A particle in a wavy disc with the harmonic 2

A hard wall follows (1.25ρ cos t, ρ sin t), with ρ = 1 + 0.2 cos 2t. Bound the lowest eigenvalue λ of the continuum −∇² inside.

Bounds, including those on the sums u and v, are rounded outwards (lower ones down, upper ones up). Percentages come from the printed bounds.

The area is 1.275π, so Faber–Krahn gives λ ≥ 4.535. In polar coordinates, these two sums solve −∇²ψ = k²ψ exactly, for k = 2.31 and 2.34:

u = J₀(2.31r) + 0.91 J₂(2.31r) cos 2θ − 0.37 J₄(2.31r) cos 4θ + 1.7 J₆(2.31r) cos 6θ
v = J₀(2.34r) + 0.9 J₂(2.34r) cos 2θ − 0.36 J₄(2.34r) cos 4θ + 1.6 J₆(2.34r) cos 6θ

Along the part of the wall that symmetry doesn't repeat, with each term rounded to four decimals and left out if that gives zero:

t | r, θ | u on the wall | v on the wall
0° | 1.500, 0.0° | −0.3751 + 0.4212 − 0.0737 + 0.0411 = 0.0135 | −0.3815 + 0.4116 − 0.0741 + 0.0413 = −0.0027
7.5° | 1.487, 6.0° | −0.3703 + 0.4149 − 0.0657 + 0.0317 = 0.0106 | −0.3772 + 0.4059 − 0.0662 + 0.0319 = −0.0056
15° | 1.449, 12.1° | −0.3541 + 0.3939 − 0.0445 + 0.0103 = 0.0056 | −0.3625 + 0.3864 − 0.0449 + 0.0103 = −0.0107
22.5° | 1.389, 18.3° | −0.3222 + 0.3527 − 0.0171 − 0.0094 = 0.0040 | −0.3326 + 0.3474 − 0.0172 − 0.0095 = −0.0119
30° | 1.312, 24.8° | −0.2700 + 0.2870 + 0.0080 − 0.0175 = 0.0075 | −0.2826 + 0.2839 + 0.0081 − 0.0176 = −0.0082
37.5° | 1.224, 31.5° | −0.1960 + 0.1975 + 0.0240 − 0.0139 = 0.0116 | −0.2105 + 0.1962 + 0.0243 − 0.0140 = −0.0040
45° | 1.132, 38.7° | −0.1037 + 0.0920 + 0.0286 − 0.0057 = 0.0112 | −0.1194 + 0.0918 + 0.0290 − 0.0057 = −0.0043
52.5° | 1.042, 46.2° | −0.0016 − 0.0164 + 0.0240 + 0.0007 = 0.0067 | −0.0177 − 0.0164 + 0.0244 + 0.0007 = −0.0090
60° | 0.961, 54.2° | 0.0991 − 0.1144 + 0.0146 + 0.0030 = 0.0023 | 0.0832 − 0.1147 + 0.0148 + 0.0031 = −0.0136
67.5° | 0.893, 62.6° | 0.1875 − 0.1927 + 0.0047 + 0.0024 = 0.0019 | 0.1722 − 0.1935 + 0.0048 + 0.0024 = −0.0141
75° | 0.842, 71.5° | 0.2554 − 0.2473 − 0.0031 + 0.0006 = 0.0056 | 0.2407 − 0.2488 − 0.0032 + 0.0006 = −0.0107
82.5° | 0.811, 80.7° | 0.2977 − 0.2789 − 0.0079 − 0.0008 = 0.0101 | 0.2836 − 0.2807 − 0.0080 − 0.0008 = −0.0059
90° | 0.800, 90.0° | 0.3121 − 0.2891 − 0.0094 − 0.0013 = 0.0123 | 0.2981 − 0.2910 − 0.0096 − 0.0013 = −0.0038

A fine grid with a bound on the second derivative proves u ≥ 0.0014 and v ≤ −0.0026 on the whole wall. As v(0) = 1, a nodal domain of v lies inside, so λ ≤ 2.34² = 5.4756. If u were negative somewhere inside, that nodal domain would have the level 2.31², and so by Faber–Krahn an area of at least 1.083π. For r ≤ 0.45, |Jₘ(x)| ≤ (x/2)ᵐ/m! gives u ≥ J₀(1.0395) − 0.125 > 0. The remaining area 1.0725π is too small. So u is positive, and by Barta λ ≥ 2.31² = 5.3361. Linear programs for the coefficients, which must leave a margin for the gaps in the grid, give:

highest order | lower | upper | gap/upper | time
0 | 2.57 | 9.04 | 72% | 0.2 s
2 | 5.18 | 5.63 | 8.0% | 0.4 s
4 | 5.29 | 5.51 | 4.0% | 0.4 s
8 | 5.379 | 5.420 | 0.76% | 0.6 s
14 | 5.3962 | 5.4018 | 0.10% | 0.8 s
22 | 5.3975 | 5.4005 | 0.056% | 1.2 s
34 | 5.3975 | 5.4005 | 0.056% | 1.8 s

The best lower bound, 5.3975, beats Faber–Krahn by 19%.